Second-order bounds on the N1–C5 spin correlation in 1,2-azaborine

1,2-Azaborine, C₄H₆BN, is the planar ring NH–BH–CH–CH–CH–CH, numbered 1 to 6 in that order. The ring atoms lie on a circle in the yz plane, with z pointing from its centre to N1 and numbers increasing from +z towards +y, and outside bonds are radial. It has N1–B2 = 1.44, B2–C3 = 1.52, C3–C4 = 1.38, C4–C5 = 1.42, C5–C6 = 1.37, C6–N1 = 1.36, N–H = 1.01, B–H = 1.19 and C–H = 1.09 Å. Ĥ is the Coulomb Hamiltonian of 6 π electrons (36 more are frozen) in 6 orbitals: π₁² π₂² π₃² of Hartree–Fock (RHF) in cc-pVDZ, and the 3 virtual π combinations closest to the STO-3G space. Its rounded integrals define a finite-basis problem, not the continuum one. Energies are in Eh, with totals counted from E(RHF) = −234.153 Eh. The Fock levels are π₁ −0.533 (47% on N1), π₂ −0.390 (36% on C4), π₃ −0.299 (30% on C3), π₄ 0.212 (30% on C4), π₅ 0.279 (42% on B2) and π₆ 0.458. Percentages are uncertified weights of orbitals on atoms and, below, of vectors in excitations i → a of the RHF determinant (only the largest are listed).

ψ is the lowest of 175 ¹A′ states (in Cs), and A is the N1–C5 spin correlation, the scalar product of the π spins on the two atoms. Operators are projected on these states. Atomic orbitals are the valence STO-3G functions, projected on the active orbitals and Löwdin-orthogonalized. Enclose ⟨A⟩ in ψ with a width quadratic in the error of the trial states φ: configuration interaction truncated by excitation rank. A sharp floor under the second level may be used. Bounds are rounded outwards. Widths are taken from the printed bounds; other table entries, intermediate steps and diagnostics use unrounded values.

As exceptions, shares of the width and ratios quoted in the text come from the printed numbers. The bound s on the sine of φ's angle to ψ is rounded up.

On the ¹A′ states, verified factorizations give A₋ = −0.75 ≤ A ≤ A₊ = 0.25. The second ¹A′ level (57% π₃ → π₄), rounded down, is β = 0.216. A verified Cholesky factorization of Ĥ − β plus a rank-one term proves that only ψ lies below it (this step needs the whole matrix, and is not timed below). Let E and a be the means in φ, r = (Ĥ − E)φ, σ = ‖r‖ and f = (A − a)φ. By Temple and Eckart, the sine of φ's angle to ψ is at most s = σ/√(σ² + (β − E)²).

For x ⊥ φ, subtracting [Ĥ, |x⟩⟨φ| − |φ⟩⟨x|] from A leaves ⟨A⟩ unchanged since ψ is an eigenstate (the hypervirial theorem). In φ, the mean becomes a′ = a − 2⟨r, x⟩ and the spread ρ = ‖f − Kx‖, where K is Ĥ − E projected off φ. Splitting ψ along and across φ then puts ⟨A⟩ between a′ ∓ 2sρ + s²(A∓ − a′ ∓ 2σ‖x‖), and solving Kx ≈ f removes the term linear in s.

CISDTQ has E = −0.0530 and σ = 0.005965, so s = 0.005965/√(0.005965² + 0.2690²) ≈ 0.0222. It has a = −0.003353, ‖f‖ = 0.2231 and ⟨r, f⟩ = −9.30×10⁻⁶. On f, K has mean 0.71511 and root mean square 0.75071, so the best multiple is x = (0.71511/0.75071²) f = 1.27 f, with ρ = 0.2231×√(1 − (0.71511/0.75071)²) ≈ 0.0679. With x minimizing ρ among m vectors f, Kf, …:
m | ms | ρ | ‖x‖ | a′ | 2sρ | lower | upper
0 | – | 0.223 | 0 | −0.003353 | 0.00989 | −0.014 | 0.007
1 | 1 | 0.0679 | 0.283 | −0.003329 | 0.00301 | −0.0068 | −0.0001
2 | 3 | 0.0325 | 0.340 | −0.003325 | 0.00144 | −0.0052 | −0.0017
4 | 5 | 0.00894 | 0.375 | −0.003316 | 0.000396 | −0.0041 | −0.0027
8 | 7 | 0.00109 | 0.382 | −0.003317 | 4.85×10⁻⁵ | −0.00374 | −0.00314
16 | 10 | 4.07×10⁻⁶ | 0.382 | −0.003317 | 1.81×10⁻⁷ | −0.00369 | −0.00318

At m = 16 the bounds are −0.003317 − 1.81×10⁻⁷ − 0.000491×(0.747 + 0.0046) and −0.003317 + 1.81×10⁻⁷ + 0.000491×(0.253 + 0.0046). The two terms in ρ are then 0.071% of the width, against 94% at m = 0. The last x is 9.4% π₃ → π₄, 7.8% π₂ π₃ → π₄ π₅ and 6.6% π₂ → π₅, and its largest contributions to a′ − a are 1.7×10⁻⁵ (π₁² π₂² π₃² → π₄² π₅² π₆²), 6.2×10⁻⁶ (π₁² π₂ π₃² → π₄² π₅ π₆²) and 5.0×10⁻⁶ (π₁² π₂² π₃ → π₄² π₅ π₆²).

Diagonalization gives −0.00332, from which these errors are counted. Each row uses the first m within 15% of its best width, and the last column divides its width by 0.0142, the distance from RHF's −0.0175 to the uncertified true −0.0033 (A₋ or A₊ marks a bound no better than that):
φ | dimension | σ | s | error of a | of the last a′ | width at m = 0 | m used | lower | upper | relative width
RHF | 1 | 0.207 | 0.693 | −0.014 | −0.0015 | 0.95 | 2 | −0.48 | 0.23 | 50
CISD | 55 | 0.0582 | 0.214 | −0.0021 | −8.6×10⁻⁵ | 0.24 | 8 | −0.040 | 0.011 | 3.6
CISDT | 120 | 0.0511 | 0.188 | −0.0016 | −8.2×10⁻⁵ | 0.21 | 8 | −0.032 | 0.008 | 2.8
CISDTQ | 165 | 0.00596 | 0.0222 | −3.7×10⁻⁵ | −2.1×10⁻⁷ | 0.021 | 16 | −0.00369 | −0.00318 | 0.036
CISDTQ5 | 174 | 0.00474 | 0.0177 | −1.8×10⁻⁵ | <10⁻⁸ | 0.017 | 16 | −0.00355 | −0.00323 | 0.023

From CISD to CISDTQ5, s falls 12-fold, the plain width 14-fold and the corrected one 160-fold. The RHF value, −0.017496, is first excluded by CISDTQ, and CISDTQ5 proves that correlation in this space raises ⟨A⟩ by 0.01394 to 0.01427. ⟨A⟩ is negative, as CISDTQ is the first to prove.